A particle in a floor plan of 13 rectangles

· · A · · ·
· · B C D E
F G H I · ·
· J K · · ·
L M · · · ·

The columns are 2, 1, 2, 1, 1 and 2 wide, and the rows, from the top, 2, 4, 4, 3 and 1 high. Bound the lowest eigenvalue λ of the continuum −∇² in the lettered region, with ψ = 0 on its walls. Is the five-point finite-difference eigenvalue a bound here?

Bounds are rounded outwards (lower ones down, upper ones up). Gaps and percentages come from the printed bounds.

Enlarging the region lowers λ, so the enclosing 9×14 box gives λ ≥ π²(1/81 + 1/196) ≥ 0.1722. Rounding it into a disc of the same area 64 also lowers it (Faber–Krahn), so λ ≥ 2.4048²π/64 ≥ 0.2838. Along a wall-to-wall chord of length ℓ, the kinetic energy is at least π²/ℓ² per unit probability. Summed over the axis-parallel chords through a point, 1/ℓ² is 1/169 + 1/36 = 205/6084 in B and H; 1/64 + 1/36 = 25/576 in C, G and I; 1/36 + 1/16 = 13/144 in D, E and F; 1/169 + 1/9 = 178/1521 in K; 1/64 + 1/9 = 73/576 in J and M; 1/169 + 1/4 = 173/676 in A; and no less in L. So λ ≥ 205π²/6084 ≥ 0.3325.

The inscribed 6×4 rectangle BCDE gives λ ≤ 13π²/144 ≤ 0.8911. A better trial state mixes the normalized ground states of four rectangles, each extended by zero: u₁ on BCDE (6×4, level 0.8911), u₂ on FGHI (6×4, level 0.8911), u₃ on BCHI (3×8, level 1.251) and u₄ on GHJK (3×7, level 1.299). Where they overlap, (∫uᵢuⱼ, ∫∇uᵢ·∇uⱼ) is (0.360, 0.155) for u₁u₃ and u₂u₃; (0.571, 0.272) for u₂u₄; (0.227, −0.00364) for u₃u₄. These are rounded to the safe side, and ψ = 4u₁ + 10u₂ + 5u₃ + 5u₄ has ∫ψ² ≥ 284.85 and ∫|∇ψ|² ≤ 215.8356, so λ ≤ 0.7578.

Hersch's method gives each shared edge its own number p, and adds p∫ψ² over that edge to the energy on one side and −p∫ψ² on the other, which changes nothing in total. Each rectangle then separates into intervals with these Robin coefficients at their ends (∞ at walls), and λ is at least the lowest rectangle's level. The table gives each interval's two coefficients and its ground state, with rounded constants and coordinates measured within the rectangle, and adds up the exact levels, each rounded down.

rectangle | x ends: ground state | y ends: ground state | level ≥
A | (∞, ∞): sin(πx/2) | (−1.38, ∞): sinh(1.37(2−y)) | 2.467 − 1.873 = 0.594
B | (∞, 0.03): sin(0.804x) | (−0.32, 1.38): sinh(0.276(4−y) + 0.20) | 0.646 − 0.077 = 0.569
C | (−0.03, 0.38): cos(0.550x + 0.054) | (0.29, ∞): sin(0.520(4−y)) | 0.302 + 0.270 = 0.572
D | (−0.38, 0.53): sinh(0.221(1−x) + 0.44) | (∞, ∞): sin(πy/4) | −0.049 + 0.616 = 0.567
E | (−0.53, ∞): sinh(0.213(2−x)) | (∞, ∞): sin(πy/4) | −0.046 + 0.616 = 0.570
F | (∞, −0.53): sinh(0.213x) | (∞, ∞): sin(πy/4) | −0.046 + 0.616 = 0.570
G | (0.53, −0.24): cos(0.385x − 0.94) | (1.06, ∞): sin(0.648(4−y)) | 0.148 + 0.420 = 0.568
H | (0.24, 0.79): cos(0.630x − 0.36) | (0.63, 0.32): sin(0.413y + 0.58) | 0.397 + 0.170 = 0.567
I | (−0.79, ∞): sin(0.777(1−x)) | (∞, −0.29): sinh(0.176y) | 0.604 − 0.031 = 0.573
J | (∞, −0.36): sin(1.30x) | (2.38, −1.06): sinh(1.06y + 0.48) | 1.692 − 1.121 = 0.571
K | (0.36, ∞): sin(0.964(2−x)) | (∞, −0.63): sinh(0.596y) | 0.929 − 0.355 = 0.574
L | (∞, −3.04): sinh(3.04x) | (∞, ∞): sin(πy) | −9.242 + 9.869 = 0.627
M | (3.04, ∞): sin(2.46(1−x)) | (∞, −2.38): sinh(2.34y) | 6.056 − 5.457 = 0.599

Hence λ ≥ 0.567, set by D and H. Subdividing tightens this. Each row below uses the optimal p on its grid for the lower bound, and Rayleigh–Ritz with piecewise biquadratic functions for the upper one. Graded parts grow as 1:3:5:… from both ends.

parts per side | numbers p | functions | lower | upper | gap/upper | time
1 | 14 | 29 | 0.569 | 0.675 | 16% | 8 ms
2 equal | 80 | 161 | 0.600 | 0.659 | 9.0% | 20 ms
4 equal | 368 | 737 | 0.624 | 0.653 | 4.4% | 40 ms
8 equal | 1568 | 3137 | 0.637 | 0.651 | 2.2% | 0.1 s
8 graded | 1568 | 3137 | 0.6429 | 0.6489 | 0.92% | 0.1 s
16 graded | 6464 | 12929 | 0.6469 | 0.6486 | 0.26% | 0.7 s

The certificate's 0.567 closes 74% of the gap between the chords' 0.3325 and the upper bound 0.6486.

On a box, the five-point Laplacian always underestimates λ. On this region it gives, in floating point:

spacing | inner points | eigenvalue | verdict
1/2 | 207 | 0.6643 | too high
1/3 | 502 | 0.6586 | too high
1/4 | 925 | 0.6557 | too high
1/6 | 2155 | 0.6529 | too high
1/8 | 3897 | 0.6516 | too high
1/12 | 8917 | 0.6504 | too high

So it is not a lower bound here.